Quantum free energy of a tilted quartic well at T = 1/4

With ħ and Boltzmann's constant 1, H = p²/2 + V on the whole line, and V = (1/10)x⁴ + x. Bound F = −T ln Z, where Z = tr e^(−H/T).

Bounds are rounded outwards (lower ones down, upper ones up), and the gaps between them come from the printed numbers, unless stated otherwise.

Take a Gaussian state centred at −12/11 with variances 4/11 in x and 11/16 in p. By Wick, ⟨x⁴⟩ ≈ 4.4095, so ⟨H⟩ ≈ 0.34375 + 0.44095 − 1.09091 ≈ −0.3062. The variances' product is (n + ½)² = 1/4, and that Bose occupation n gives the entropy S = (n + 1)ln(n + 1) − n ln n = 0. Any state has ⟨H⟩ − TS ≥ F (Gibbs–Bogoliubov), so F ≤ −0.3062.

Oscillator states |n⟩ of frequency 4/3 about −10/9 have ⟨H⟩ ≈ 0.084375n² + 1.3066n − 0.30540, whose lowest values are −0.305, 1.086, 2.645, 4.374, 6.271. By Peierls's inequality their Boltzmann factors sum to at most Z, so all those with n ≤ 39 together give F ≤ −0.3063.

From below, V = (2/5)x² + x − 2/5 + P with P = (1/10)(x² − 2)² ≥ 0. Dropping P lowers every level, and leaves a harmonic well with floor −41/40 at −5/4 and ω² = 4/5. The floor plus T ln(2 sinh(ω/2T)), about −1.0250 + 0.4401, gives F ≥ −0.5849.

Golden–Thompson, tr e^(A+B) ≤ tr e^A e^B, puts F above its classical value: Z ≤ √(T/2π) ∫e^(−V/T). The first factor is 0.19947, and interval arithmetic puts the integral at most 51.48, so F ≥ −0.5823. Keeping ω²(x + 10/9)²/2 with the kinetic energy, for ω = 10/9, Mehler's kernel gives Z ≤ √(ω/(2π sinh(ω/T))) ∫exp((κ(x + 10/9)² − V)/T) with κ = ω²/2 − Tω tanh(ω/2T) ≈ 0.3460. The first factor is 0.06445, and with κ unrounded the integral is at most 75.294, so F ≥ −0.3949.

Jensen's inequality for paths about their centroid (Feynman–Hibbs) smears V with variance 1/(12T) = 1/3 into (1/10)x⁴ + (1/5)x² + x + 1/30. The same formula then bounds Z from below, with an integral of at least 14.21, so F ≤ −0.2604. Binding paths to their centroid with frequency ω = 4/3 (Feynman–Kleinert) cuts the variance to v = (T/ω²)(u coth u − 1) ≈ 0.238014, where u = ω/2T, and adds T ln(sinh u/u) − ω²v/2 ≈ 0.035395. The potential is then about 0.1x⁴ + 0.1428x² + x + 0.05239. Unrounded, it gives an integral of at least 17.536, so F ≤ −0.3130.

Another split, picked for its gap in a larger basis, is V = (4/5)x² + x − 8/5 + P with P = (1/10)(x² − 4)². Now keep P, and let Π project on the harmonic well's lowest states. The levels of ΠHΠ bound F from above. Replacing P by the smaller PΠ(ΠPΠ)⁻¹ΠP (Bazley–Fox) bounds it from below, and changes only finitely many harmonic levels, so the rest sum exactly. Gaps are relative to the estimated mean energy above V's minimum, Δ ≈ 0.708.
states | F ≥ | F ≤ | gap/Δ | time
2 | −0.333 | −0.283 | 7.1% | <0.01 s
4 | −0.3230 | −0.3152 | 1.1% | <0.01 s
6 | −0.32177 | −0.32139 | 0.054% | <0.01 s
8 | −0.321687 | −0.321630 | 0.0081% | <0.01 s
12 | −0.3216816 | −0.3216804 | 0.00017% | <0.01 s
16 | −0.3216814 | −0.3216812 | 2.8×10⁻⁵% | <0.01 s
With 8 states the first levels lie in [−0.3198, −0.3197], [0.8986, 0.8993], [2.050, 2.053], [3.30, 3.32], [4.66, 4.71]. With the first split, 12 states would leave an unrounded gap of 0.0018% of Δ.

These are the bounds on F over a range of temperatures, with each simple method's parameters chosen anew.
T | harmonic: F ≥ | classical: F ≥ | Mehler: F ≥ | 16 states | Gaussian: F ≤ | Peierls: F ≤ | Hibbs: F ≤ | Kleinert: F ≤
1 | −1.084 | −0.753 | −0.702 | [−0.674, −0.673] | −0.605 | −0.608 | −0.671 | −0.672
1/2 | −0.670 | −0.514 | −0.411 | [−0.367, −0.366] | −0.338 | −0.338 | −0.353 | −0.362
1/4 | −0.585 | −0.583 | −0.395 | [−0.322, −0.321] | −0.306 | −0.306 | −0.260 | −0.313
1/8 | −0.578 | −0.711 | −0.437 | [−0.320, −0.319] | −0.306 | −0.306 | −0.082 | −0.307
1/16 | −0.578 | −0.821 | −0.485 | [−0.320, −0.319] | −0.306 | −0.306 | 0.429 | −0.306